Three strictly correlated electrons in a dot of 12 squares

In the continuous plane, the density ρ is constant on unit squares, listed with their lowest corners: A (0,0) 0.2, B (1,0) 0.4, C (2,0) 0.85, D (1,1) 0.3, E (2,1) 0.35, F (0,2) 0.15, G (1,2) 0.15, H (2,2) 0.2, J (1,3) 0.1, K (2,3) 0.1, L (1,4) 0.1, M (2,4) 0.1. Pairs at distance d repel with w = 1/d. V is the least mean repulsion of any plan, a joint distribution of the 3 positions with density ρ.

Bounds on V are rounded outwards (lower ones down, upper ones up). Gaps come from the printed numbers.

With ∫rρ = (5.75, 4.55) and ∫r²ρ = 24.40, the mean d² of a pair is at most (24.40 − 53.77/3) ≈ 6.48, which would need a fixed centre of mass. As w is falling and convex in d², V ≥ 1.178.

A plan on cell centres becomes a continuous one, with the same distances, when all particles slide together across their cells. This one gives V ≤ 1.631:
probability | cells | d² | repulsion, rounded
0.1 | ACE | 4, 5, 1 | 0.5000 + 0.4472 + 1.0000 = 1.9472
0.1 | ACH | 4, 8, 4 | 0.5000 + 0.3536 + 0.5000 = 1.3536
0.15 | BCG | 1, 4, 5 | 1.0000 + 0.5000 + 0.4472 = 1.9472
0.1 | BCH | 1, 5, 4 | 1.0000 + 0.4472 + 0.5000 = 1.9472
0.05 | BEF | 2, 5, 5 | 0.7071 + 0.4472 + 0.4472 = 1.6015
0.1 | BEJ | 2, 9, 5 | 0.7071 + 0.3333 + 0.4472 = 1.4876
0.1 | CDK | 2, 9, 5 | 0.7071 + 0.3333 + 0.4472 = 1.4876
0.1 | CDL | 2, 17, 9 | 0.7071 + 0.2425 + 0.3333 = 1.2829
0.1 | CDM | 2, 16, 10 | 0.7071 + 0.2500 + 0.3162 = 1.2733
0.1 | CEF | 1, 8, 5 | 1.0000 + 0.3536 + 0.4472 = 1.8008

For a lower bound, take any plan and round each coordinate up or down at random, independently and without bias, to a mesh of spacing h. That adds a variance of h²/6 on average, so if w″ ≤ κ the repulsion rises by at most κh²/6 for each pair and axis, or κh² in all. Lowering 1/d to (3c² − d²)/(2c³) for d < c makes κ = 2/c³. Whatever the plan, each cell's weight goes equally to its corners, giving node occupations m. So for any potential u on the nodes, the rounded plan costs at least the mesh bound, Σmu + min(repulsion − Σu), minimized over all their configurations. For h = 1 and c = 2.3, with an optimal u rounded:
y = 0, x = 0, 1, 2, 3: m = 0.05, 0.15, 0.3125, 0.2125; u = 0.242, 0.466, 0.572, 0.462
y = 1, x = 0, 1, 2, 3: m = 0.05, 0.225, 0.475, 0.3; u = 0.343, 0.597, 0.691, 0.593
y = 2, x = 0, 1, 2, 3: m = 0.0375, 0.15, 0.25, 0.1375; u = 0.297, 0.545, 0.651, 0.51
y = 3, x = 0, 1, 2, 3: m = 0.0375, 0.1, 0.1375, 0.075; u = 0.204, 0.321, 0.397, 0.317
y = 4, x = 1, 2, 3: m = 0.05, 0.1, 0.05; u = 0.147, 0.177, 0.147
y = 5, x = 1, 2, 3: m = 0.025, 0.05, 0.025; u = 0, 0.015, 0
Rounded down, Σmu is 1.4935 and the minimum is −0.2468, with particles at (1, 1), (3, 1) and (2, 4).

Finer meshes, with upper bounds from sliding plans across cells of side h (the best of which stands for V in gap/V), give
h | nodes | c | mesh bound | κh², rounded up | V ≥ | V ≤ | gap/V | time
1 | 22 | 2.3 | 1.246 | 0.165 | 1.081 | 1.631 | 37% | 0.03 s
1/2 | 67 | 1.8 | 1.378 | 0.086 | 1.292 | 1.505 | 15% | 0.07 s
1/3 | 136 | 1.6 | 1.419 | 0.055 | 1.364 | 1.479 | 7.8% | 0.4 s
1/4 | 229 | 1.5 | 1.436 | 0.038 | 1.398 | 1.472 | 5.0% | 1 s
1/6 | 487 | 1.5 | 1.439 | 0.017 | 1.422 | 1.467 | 3.1% | 13 s

Averages over the finest plan (uncertified):
one electron in | the others' centre | nearest neighbour
A, around (0.5, 0.5) | (2.4, 1.6) | 1.9
B, around (1.5, 0.5) | (2.1, 1.8) | 1.5
C, around (2.5, 0.5) | (1.7, 2.0) | 1.5
D, around (1.5, 1.5) | (2.4, 1.9) | 1.5
E, around (2.5, 1.5) | (1.4, 1.4) | 1.4
F, around (0.5, 2.5) | (2.3, 0.9) | 2.3
G, around (1.5, 2.5) | (2.2, 0.6) | 2.0
H, around (2.5, 2.5) | (1.5, 0.6) | 1.9
J, around (1.5, 3.5) | (2.1, 0.7) | 2.6
K, around (2.5, 3.5) | (1.9, 0.8) | 2.6
L, around (1.5, 4.5) | (2.2, 0.9) | 3.1
M, around (2.5, 4.5) | (2.0, 1.0) | 3.1